Lower bounds from smaller clusters, for charges (−2, +3, +2, −2) of masses (5, 1.5, 1, 1)

Four point charges move in continuous three-dimensional space, with H = Σ pᵢ²/2mᵢ + Σᵢ<ⱼ qᵢqⱼ/rᵢⱼ and ħ = 1. Particles 1 to 4 have charges −2, +3, +2, −2 and masses 5, 1.5, 1, 1. E is the bottom of the spectrum, at zero total momentum. Labels such as 12 name groups of particles. Bound E by splitting H.

Bounds are rounded outwards (lower ones down, upper ones up), with each ν in the sums over pairs rounded down. Gaps, and percentages of them, come from the printed numbers.

If H is split into pieces, E is at least the sum of their ground energies. An attraction −g/r with kinetic energy νk²/2, where the momentum k is conjugate to the separation, has the ground energy −g²/(2ν). An isolated pair has ν = 1/mᵢ + 1/mⱼ:
attracting pairs | g | ν | energy alone
12 | 6 | 13/15 | −20.77
13 | 4 | 1.2 | −20/3
24 | 6 | 5/3 | −10.8
34 | 4 | 2 | −4

Drop the repulsions (14, 23) and divide each particle's kinetic energy equally among its attractions. Rounded down, the pairs get ν₁₂ = 13/30; ν₁₃ = 0.6; ν₂₄ = 5/6; ν₃₄ = 1, so E ≥ −½[36/(13/30) + 16/0.6 + 36/(5/6) + 16/1] ≥ −84.472. Better, particle 1 gives 0.97 to 12 and 0.03 to 13; 2 gives all to 12; 3 gives 0.57 to 13 and 0.43 to 34; 4 gives 0.86 to 24 and 0.14 to 34. Then ν₁₂ = 0.8606; ν₁₃ = 0.576; ν₂₄ = 0.86; ν₃₄ = 0.57, and E ≥ −½[36/0.8606 + 16/0.576 + 36/0.86 + 16/0.57] ≥ −69.770.

At zero total momentum p₁ can be eliminated, and any combination Σcₙpₙ with cⱼ − cᵢ = 1 (and c₁ = 0) is conjugate to the separation of i and j. A semidefinite program picks
k₁₂ = p₂ + 0.244p₃ + 0.46p₄, ν₁₂ = 0.793
k₁₃ = 0.096p₂ + p₃ + 0.248p₄, ν₁₃ = 0.843
k₂₄ = −0.222p₂ + 0.158p₃ + 0.778p₄, ν₂₄ = 1.239
k₃₄ = 0.059p₂ − 0.525p₃ + 0.475p₄, ν₃₄ = 1.009
To three decimals, Σνk² is 0.865p₂² + 1.199p₃² + 1.197p₄² + 0.399p₂·p₃ + 0.398p₂·p₄ + 0.398p₃·p₄, and twice the kinetic energy is 0.867p₂² + 1.2p₃² + 1.2p₄² + 0.4p₂·p₃ + 0.4p₂·p₄ + 0.4p₃·p₄. Unrounded, the latter minus the former is positive semidefinite. So E ≥ −½[36/0.793 + 16/0.843 + 36/1.239 + 16/1.009] ≥ −54.646.

A triple can also keep part of a repulsion. Each takes a positive part of the kinetic form, which fixes its three ν (rounded here, with their shares of the isolated values; the rest of each is spent in triples that lack that pair). Its energy is at least inf (hφ)/φ for its Hamiltonian h and any φ > 0 (Barta). Here log φ is a polynomial of 255 terms in compactified distances, and Bernstein expansions verify the infimum. With optimized shares:
123: potential −2.76/r₁₂ − 4/r₁₃ + 3.78/r₂₃, with ν₁₂ = 0.3913 (45%), ν₁₃ = 0.8103 (68%), ν₂₃ = 0.5761 (35%). Its pair 13 alone would have −9.873, and the triple is above −9.9653.
124: potential −3.24/r₁₂ − 4.14/r₂₄ + 4/r₁₄, with ν₁₂ = 0.4747 (55%), ν₂₄ = 0.8433 (51%), ν₁₄ = 0.2092 (17%). Its pair 12 alone would have −11.06, and the triple is above −11.4157.
234: potential −1.86/r₂₄ − 4/r₃₄ + 2.22/r₂₃, with ν₂₄ = 0.7179 (43%), ν₃₄ = 1.7299 (86%), ν₂₃ = 0.3274 (20%). Its pair 34 alone would have −4.625, and the triple is above −4.6513.
No attraction goes to 134. So E ≥ −9.9653 − 11.4157 − 4.6513 ≥ −26.033.

From above, 200 correlated Gaussians give E ≤ −24.869, in ball arithmetic. Relative to that energy:
pieces | E ≥ | gap | seconds
pairs, equal shares | −84.472 | 240% | –
pairs, tuned shares | −69.770 | 181% | –
pairs, mixed momenta | −54.646 | 120% | 0.06
triples | −26.033 | 4.7% | 120
Thus −26.033 ≤ E ≤ −24.869, from the row for triples. Triples close 96% of the gap that pairs leave.

The rest is uncertified. The triples' own trial energies add up to −25.836, so up to about 17% of their gap comes from bounding them, and the rest from the splitting. With the repulsions dropped, the best triples would give about −53.2. In the Gaussian state the repulsion is 4.92 (14) and 5.41 (23), or 35% of the pairs' gap of 29.777. Each triple's mean in that state exceeds its bound. The last column is the loss, relative to |E|, of the best splitting without that triple and its copies.
triple | mean | excess, over all copies | loss without it
123 | −9.4454 | 0.5199 | 24%
124 | −11.0523 | 0.3634 | 37%
234 | −4.3719 | 0.2794 | 14%

The relaxations' optimal ⟨1/r⟩, beside the Gaussian state's:
pairs | coupling | pairs' optimum | triples' optimum | Gaussians
12 | −6 | 7.57 | 6.3 | 6.82
13 | −4 | 4.74 | 1.7 | 0.945
14 | +4 | dropped | 1.6 | 1.23
23 | +6 | dropped | 1.2 | 0.901
24 | −6 | 4.84 | 2.1 | 1.33
34 | −4 | 3.96 | 2.0 | 1.84